An image state above a dielectric film in a pressing field

A film of thickness d = 50 and permittivity 11/9 lies on a substrate of permittivity 11/3, so v = 0.025/z + 0.12375Σ (−0.05)ⁿ⁻¹/(z + 50n) over n ≥ 1. In atomic units H = −½ d²/dz² + V on the continuum z > 0, with a hard wall at 0 and V = −v + 0.0002z. Enclose E, the lowest level.

Bounds are rounded outwards (lower ones down, upper ones up), and coefficients so as to raise the parabola. Gaps and percentages come from the printed numbers.

Near 0, v ≈ 0.025/z + 0.002415, and far out v ≈ (1/7)/z − (275/49)/z². Since V ≥ −(1/7)/z, the Coulomb level with no nodes, n = 1, gives E ≥ −(1/7)²/(2·1²) = −1/98. V is concave in z², so it lies below the parabola −0.001841 + 0.000007184z² that touches at z = 20. Its frequency is ω = √0.000014368, so E ≤ −0.001841 + 1.5ω ≤ 0.003845.

The positive function ψ = z (z + 75)^(19.5) exp(−0.286z) has
  Hψ/ψ = V − 0.040898 + 0.026/z + 5.837/(z + 75) − 180.375/(z + 75)².
Interval arithmetic shows that this exceeds 0.00284 everywhere, so by Barta's theorem E does too.
Some values, each from the unrounded v:
z | z·v | V | parabola | Hψ/ψ
0.5 | 0.0262 | −0.0523 | −0.00184 | 0.00448
2 | 0.0296 | −0.0144 | −0.00181 | 0.00306
5 | 0.0360 | −0.00619 | −0.00166 | 0.00289
9 | 0.0434 | −0.00302 | −0.00126 | 0.00290
10 | 0.0451 | −0.00251 | −0.00112 | 0.00290
20 | 0.0594 | 0.00103 | 0.00103 | 0.00289
30 | 0.0700 | 0.00367 | 0.00462 | 0.00286
50 | 0.0849 | 0.00830 | 0.0161 | 0.00308
90 | 0.102 | 0.0169 | 0.0563 | 0.00501

Temple's E ≥ ⟨H⟩ − variance/(ρ − ⟨H⟩) needs a floor ρ under all but one level. Counting nodes in a staircase below V gives ρ = 0.0084. The trial φ = z (1 + 0.085z)exp(−0.11z) has Hφ = z (0.010525 − 0.00051425z)exp(−0.11z) + (V + 0.025/z)φ, so ⟨H⟩ ≈ 0.002806 − 0.003632 + 0.003777 = 0.002951, the first term being kinetic, with variance 6.75e-7. Subtracting 6.75e-7/0.00545 gives E ≥ 0.00282.

Lehmann's and Ritz's bounds from z (1 + (α − 0.025)z)exp(−αz), with a geometric sequence of α chosen afresh in each row. The moments (uncertified) are Ritz's, and the variance is that of the mixture with the highest Temple bound. Gaps are relative to the last ⟨v⟩.
functions | first α | ratio | ⟨z⟩ | ⟨v⟩ | variance | lower | upper | gap/⟨v⟩ | seconds, given the α
1 | 0.11 | – | 18.9 | 0.00363 | 6.8e-7 | 0.00282 | 0.00296 | 0.038 | 0.008
2 | 0.12 | 1.5 | 18.6 | 0.00363 | 1.8e-7 | 0.002884 | 0.002915 | 0.0085 | 0.009
3 | 0.15 | 1.2 | 18.0 | 0.00366 | 2.5e-8 | 0.0028906 | 0.0028943 | 0.0010 | 0.01
5 | 0.09 | 1.2 | 18.0 | 0.00366 | 3.8e-9 | 0.00289305 | 0.00289329 | 6.6e-5 | 0.01
8 | 0.08 | 1.2 | 18.0 | 0.00366 | 1.2e-11 | 0.0028932516 | 0.0028932535 | 5.2e-7 | 0.02

So 0.0028932516 ≤ E ≤ 0.0028932535. Half of the variance comes from z < 20 with one function, and from z < 47 with 8. Relative to ⟨v⟩, the earlier lower bounds fall short of the best upper one by 358% (Coulomb) and 1.5% (Barta).

Varying the pressing field:
the pressing field | parabola | lower | upper
0.00007 | 0.000944 | 0.0002753 | 0.0002754
0.00014 | 0.002599 | 0.0017646 | 0.0017647
0.0002 | 0.003845 | 0.0028932 | 0.0028933
0.00028 | 0.005358 | 0.0042670 | 0.0042671
0.00056 | 0.009881 | 0.0084060 | 0.0084061